Casimir bounds for Cr₆ as an open chain of 6

All 6 sites are Cr³⁺ (s = 3/2). H = Σ J Sᵢ·Sⱼ over 5 bonds (model values, cm⁻¹):
J = 20 on 1–2, 2–3, 4–5, 5–6
J = 8 on 3–4
Bound E₀, the lowest of its 4096 energies, by splitting H into solvable pieces.

Bounds are rounded outwards (lower ones down, upper ones up). Gaps, the slack and its shares come from the printed numbers.

If H is a sum of pieces, E₀ is at least the sum of their lowest eigenvalues. S(A) sums the spins on the sites A, so S(A)² = Σ s(s+1) + 2Σ Sᵢ·Sⱼ. Two such spins of sizes a and b, coupled to c (written a ⊗ b → c), have S(A)·S(B) = [c(c+1) − a(a+1) − b(b+1)]/2. Images are under (1 6)(2 5)(3 4).

Minimizing each bond, E₀ ≥ −4×20×(3/2)×(3/2 + 1) − 8×(3/2)×(3/2 + 1) = −330. That would need S₂·S(1,3) = −2×3.75 = −7.5, below its minimum −6.

A star is a site with some of its neighbours. A linear program shares the couplings among stars:
  20 S₂·S(1,3) ≥ −20×(3/2)×(3 + 1) = −120; likewise S₅·S(4,6)
  8 S₃·S₄ ≥ −8×(3/2)×(3/2 + 1) = −30
So E₀ ≥ −2×120 − 30 = −270.

Any state's mean energy bounds E₀ from above. A collinear state with 2, 4, 6 down satisfies every bond and gives −4×45 − 18 = −198. In a coupled state Sᵢ acts as gᵢS(A) (projection theorem), with g = 1 at first. Joining A to B adds the energy K times the product S(A)·S(B), where K = Σ J gᵢgⱼ over the bonds between them:
  Align S(1,3) to 3: g = 1/2.
  Align S(4,6) to 3: g = 1/2.
  S(1,3) with S₂, 3 ⊗ 3/2 → 3/2: product (3.75 − 12 − 3.75)/2 = −6, K = 2×20×(1/2) = 20, energy −120; g scales by (12 − 6)/3.75 = 8/5 and −3/5.
  S(1,2,3) with S₅, 3/2 ⊗ 3/2 → 3: product (12 − 3.75 − 3.75)/2 = 2.25, K = 0, energy 0; g scales by 1/2 and 1/2.
  S(1,2,3,5) with S(4,6), 3 ⊗ 3 → 0: product (0 − 12 − 12)/2 = −12, K = 8×(2/5)×(1/2) + 2×20×(1/2)×(1/2) = 11.6, energy −139.2.
So E₀ ≤ −120 − 139.2 = −259.2, with S = 0.

method | certified E₀ | relative gap to −260.66
5 bonds | ≥ −330.00 | 27%
+ 4 stars | ≥ −270.00 | 3.6%
+ mixtures of S(A)², S(B)², S(A)·S(B) (<0.1 s) | ≥ −270.00 | 3.6%
SDP, ⟨O†O⟩ ≥ 0 for O linear in the spins (9 moments, <0.1 s) | ≥ −330.01 | 27%
SDP, O quadratic (75 moments, <0.1 s) | ≥ −260.92 | 0.10%
collinear | ≤ −198.00 | 24%
coupled | ≤ −259.20 | 0.56%
diagonalization (blocks ≤ 120, <0.1 s) | −260.67 to −260.66 | 0

Uncertified ⟨Sᵢ·Sⱼ⟩, averaged over images, in the ground state (coupled state in brackets): −3.12 (−3.00) on 1–2, −2.85 (−3.00) on 2–3, −2.73 (−2.40) on 3–4. The last split's slack, −260.66 + 270 = 9.34, divides among its pieces by how far their means in that state (from unrounded correlations) exceed their minima:
piece | mean | minimum | share with images
8 S₃·S₄ | −21.84 | −30 | 87%
20 S₂·S(1,3) | −119.41 | −120 | 13%

Diagonalization finds S = 0 for the ground state. It puts other total spins, led by 1, above −257.18, so at least 3.48 cm⁻¹ higher.